Onsager's lower bound for Db²⁶⁺

The dubnium ion Db²⁶⁺ has 79 electrons and a fixed nucleus, with H = Σᵢ(−½∇ᵢ² − 105/rᵢ) + W (continuum, nonrelativistic, atomic units), where W sums 1/rᵢⱼ over 3081 pairs. Bound its lowest energy E by replacing W with a one-electron potential.

Bounds are rounded outwards (lower ones down, upper ones up). Gaps and percentages come from the printed numbers.

The Hartree–Fock determinant [Xe] 4f¹⁴ 5d¹⁰ 5f ²F° gives E ≤ −34875. Its repulsion, 10989, is a spherical Hartree energy of 11499 less X = 510 for exchange and self-interaction. Dropping W leaves hydrogenic shells with 2, 8, 18, 32 and 19 electrons, so E ≥ −105²(2/2 + 8/8 + 18/18 + 32/32 + 19/50) ≥ −48290.

Smear each electron into a unit cloud ∝ exp(−|x − xᵢ|²/s²). By Newton's theorem two clouds repel by at most 1/rᵢⱼ, and the 79 clouds minus any screening charge σ have positive Coulomb energy, a square that we drop. If σ is a sum of Gaussians with charges q and radii a,

W ≥ Σᵢu(rᵢ) − D,  u(r) = Σq erf(r/√(a² + s²))/r − 1/(√(2π)s),  D = ΣΣqq′/√(π(a² + a′²)).

The electrons are now independent, so E is at least the sum of the 79 lowest levels of −½∇² − 105/r + u, less D. One Gaussian, with q = 65.2, a = 0.17 and s = 0.045, makes u = 65.2 erf(r/√0.030925)/r − 1/(0.045√(2π)) and D = 65.2²/(0.17√(2π)) ≤ 9976.00. Sturm counts bound the levels from below, per electron: 1s² −5104.24, 2s² −985.03, 2p⁶ −980.47, 3s² −274.89, 3p⁶ −267.15, 3d¹⁰ −250.42, 4s² −105.53, 4p⁶ −99.96, 4d¹⁰ −87.93, 4f¹⁴ −67.14, 5s² −61.10, 5p⁶ −58.61, 5d¹⁰ −53.54, 5f −45.68, so E ≥ −26403.26 − 9976.00 ≥ −36380.

Mean radii run from 0.014 to 0.67, so let each electron take, at each r, the allowed s that makes u largest. Each row refits the parameters (the first four rows start from the later ones), and its gap is measured from −34875.

Gaussians in σ | total charge | allowed widths | E ≥ | gap | gap/X | seconds
1 | 65.2 | 0.045 | −36380 | 1505 | 2.95 | 0.8
5 | 79.16 | 0.036 | −35853 | 978 | 1.92 | 0.7
4 | 79.1 | 0.022, 0.07 | −35534 | 659 | 1.29 | 0.8
5 | 79 | 0.017, 0.039, 0.095 | −35454 | 579 | 1.14 | 0.9
1 | 63.9 | all | −36116 | 1241 | 2.43 | 0.4
2 | 74.3 | all | −35449 | 574 | 1.13 | 0.6
3 | 77.6 | all | −35381 | 506 | 0.992 | 2
4 | 78.8 | all | −35369 | 494 | 0.969 | 2
5 | 79 | all | −35367 | 492 | 0.965 | 3

Of the first row's gap, more Gaussians alone remove 35%, free widths alone 18%, and both 67%.

With the single width 0.036, (q, a) = (0.76, 0.036), (4.1, 0.044), (13.3, 0.081), (32.1, 0.2), (28.9, 0.48) gives D ≤ 10963.70 and, per electron, the lower bounds 1s² −5015.10, 2s² −930.35, 2p⁶ −916.99, 3s² −265.70, 3p⁶ −255.04, 3d¹⁰ −231.04, 4s² −94.96, 4p⁶ −89.35, 4d¹⁰ −77.70, 4f¹⁴ −60.68, 5s² −45.98, 5p⁶ −43.48, 5d¹⁰ −38.64, 5f −32.29, so E ≥ −24888.95 − 10963.70 ≥ −35853.

The last row's (q, a) = (1.4, 0.013), (4.6, 0.034), (13.5, 0.083), (33.1, 0.21), (26.4, 0.5) gives D ≤ 11314.13 (the unrounded sum of self-energies near 60.1, 248, 876, 2081, 556 and cross terms near 200, 254, 249, 83.4, 781, 808, 273, 2233, 793, 1818). At a few radii, with one term for each Gaussian and the smeared electron's self-energy last, adding the terms as rounded:

r | best s | u(r) | screened charge 105 − ru
0.01 | 0.010 | 86 + 143 + 181 + 178 + 60 − 40 = 608 | 98.9
0.03 | 0.016 | 45 + 114 + 173 + 176 + 59 − 25 = 542 | 88.7
0.1 | 0.034 | 14.0 + 45.8 + 119.5 + 163.5 + 58.7 − 11.7 = 389.8 | 66.0
0.3 | 0.082 | 4.7 + 15.3 + 45.0 + 103.7 + 52.6 − 4.9 = 216.4 | 40.1
1 | 0.34 | 1.40 + 4.60 + 13.50 + 33.09 + 25.89 − 1.17 = 77.31 | 27.7

Its lowest levels, beside those of the bare nucleus:

subshell | electrons | −105²/2n² | level ≥ | running sum
1s | 2 | −5513 | −4920.49 | −9840.98
2s | 2 | −1378 | −905.05 | −11651.08
2p | 6 | −1378 | −882.56 | −16946.44
3s | 2 | −613 | −259.83 | −17466.10
3p | 6 | −613 | −248.05 | −18954.40
3d | 10 | −613 | −225.47 | −21209.10
4s | 2 | −345 | −89.73 | −21388.56
4p | 6 | −345 | −83.91 | −21892.02
4d | 10 | −345 | −72.81 | −22620.12
4f | 14 | −345 | −57.21 | −23421.06
5s | 2 | −221 | −38.73 | −23498.52
5p | 6 | −221 | −36.11 | −23715.18
5d | 10 | −221 | −31.27 | −24027.88
5f | 1 | −221 | −24.94 | −24052.82

So E ≥ −24052.82 − 11314.13 ≥ −35367, and the gap of 492 is 1.4% of the upper bound's size and 4.5% of the repulsion. Deleting each Gaussian in turn, without refitting, costs 61, 309, 1182, 2569 and 601.

Evaluating each step in the determinant splits the gap (uncertified):

source | first row | last row
smearing | 624 | 215
square: clouds about their spherical mean | 377 | 273
square: that mean minus σ | 430 | 1
the rest: orbital relaxation, mesh and rounding | 74 | 3

The hole energy, u minus the potential of σ, stands in for exchange. Per electron:

orbital | ⟨r⟩ | s there | exchange | hole energy | ratio
1s | 0.014 | 0.011 | −37.1 | −56.4 | 1.5
2s | 0.060 | 0.024 | −15.7 | −27.2 | 1.7
2p | 0.050 | 0.022 | −15.7 | −30.1 | 1.9
3s | 0.15 | 0.046 | −8.25 | −14.9 | 1.8
3p | 0.14 | 0.044 | −8.13 | −15.7 | 1.9
3d | 0.12 | 0.039 | −8.01 | −16.6 | 2.1
4s | 0.31 | 0.085 | −4.55 | −8.28 | 1.8
4p | 0.30 | 0.082 | −4.40 | −8.45 | 1.9
4d | 0.29 | 0.079 | −4.15 | −8.57 | 2.1
4f | 0.27 | 0.074 | −3.75 | −8.64 | 2.3
5s | 0.59 | 0.17 | −2.19 | −4.21 | 1.9
5p | 0.60 | 0.18 | −2.03 | −4.16 | 2.0
5d | 0.62 | 0.18 | −1.69 | −3.98 | 2.4
5f | 0.67 | 0.20 | −1.48 | −3.63 | 2.5

Summed over the determinant's electrons, hole energies overshoot exchange by 39, 109, 145, 144 and 42 in shells n = 1, 2, 3, 4 and 5. The gap is 21 times the 5f orbital's binding energy, 23.7, far too coarse for ionization energies.